Saturation field of competing exchange on a bond-depleted simple cubic lattice, J = (1, 1, 1, −1)

Spins 1/2 sit on an infinite simple cubic lattice with 1/9 of its bonds removed. Its 3D cell has six sites (A1, A2, B1 to B4), and B1(1,0,0) is B1 shifted by (1,0,0) cells. Each cell's 16 bonds form four symmetry classes:
class 1, J₁ = 1: A1–B1, A1–B1(1,0,0), A1–B3(0,0,−1), A1–B3(1,0,−1), A2–B2(0,−1,−1), A2–B2(1,−1,−1), A2–B4, A2–B4(1,0,0) (making one-dimensional strands)
class 2, J₂ = 1: B1–B2, B1–B2(−1,0,0), B3–B4, B3–B4(1,0,0) (making chains)
class 3, J₃ = 1: A1–A2, A1–A2(0,1,0) (making chains)
class 4, J₄ = −1: B1–B4, B2–B3 (making dimers)
H = Σ J Sᵢ·Sⱼ − h Σ Sᶻᵢ counts each bond once, with ħ = 1. Bound h*, the least h at which the fully polarized state is a ground state.

Bounds are rounded outwards (lower ones down, upper ones up). Gaps come from the printed bounds.

Let p₁, p₂, p₃, p₄ average the singlet projector Π = 1/4 − S·S by class, and n average ν = 1/2 − Sᶻ. A cell's energy exceeds the polarized state's by −8p₁ − 4p₂ − 2p₃ + 2p₄ + 6hn. Since 0 ≤ Πᵢⱼ ≤ νᵢ + νⱼ, and the antiferromagnetic couplings sum to 6 at A1 and 4 at B1, h* ≤ 6.

Give a magnon, or one flipped spin, the amplitudes u = 3, −3, −1, 1, −1, 1 on A1, A2, B1, B2, B3, B4 in every cell. A bond's Π is then (Δu)²/2, and by class Σ(Δu)² is 8 × 4² = 128, 4 × 2² = 16, 2 × 6² = 72 and 2 × 2² = 8. So h* ≥ (128 + 16 + 72 − 8)/(2 × 22) = 52/11 > 4.727.

This optimized state lies below the polarized one for h under its entry, by interval arithmetic.
state | h* ≥
one magnon, with Bloch phases (0°, 0°, 0°) per cell | 4.732
A search for compact bound states of two, three or four magnons found none that beats one magnon.

Spread the coefficients of −8p₁ − 4p₂ − 2p₃ + 2p₄ + 6hn over a cluster to make an operator W, perhaps with added terms whose weights cancel over equivalent places. If W ≥ 0, then summing its symmetry copies shows that no state lies below the polarized one, so h* ≤ h. Here is one of 12 clusters tried with tuned weights, the best trade-off of bound and simplicity in its size range:
I, a square with two of its 14 neighbours: A1, A2, B4, B1, B2, B3
The table has the best h at which a search by Newton's method certified each, to 0.001, with the number of free weights in brackets.
cluster | sites | equal weights | tuned weights | added pair terms | added three-site terms | gap relative to 4.732 | seconds
I | 6 | 5.290 | 4.733 (2) | 4.733 (4) | 4.733 (8) | 0.021% | 0.6

At h = 4.74, number the sites of I from 1 to 6 and share out these weights evenly:
Π, class 1, total −8: −8 over 1–4, 2–3
Π, class 2, total −4: −4 over 3–6, 4–5
Π, class 3, total −2: −2 over 1–2
Π, class 4, total 2: 4 over 3–4; −2 over 5–6
ν, A sites, total 9.48: 9.48 over 1, 2
ν, B sites, total 18.96: 10.96 over 3, 4; 8 over 5, 6
With 1 to 6 flipped spins, W's lowest levels are 0.0079, 0.62, 3.3, 8.9, 19, 28. Interval Cholesky factorization proves W ≥ 0.0079 outside the polarized state, where it vanishes, so h* ≤ 4.74. The table's 4.733 comes from a separate certificate at that h, with the weights tuned to seven decimals.

The best upper bound is the table's entry for I with tuned weights, whose certificate isn't printed. So 4.732 ≤ h* ≤ 4.733. The two sides are only 0.001 apart.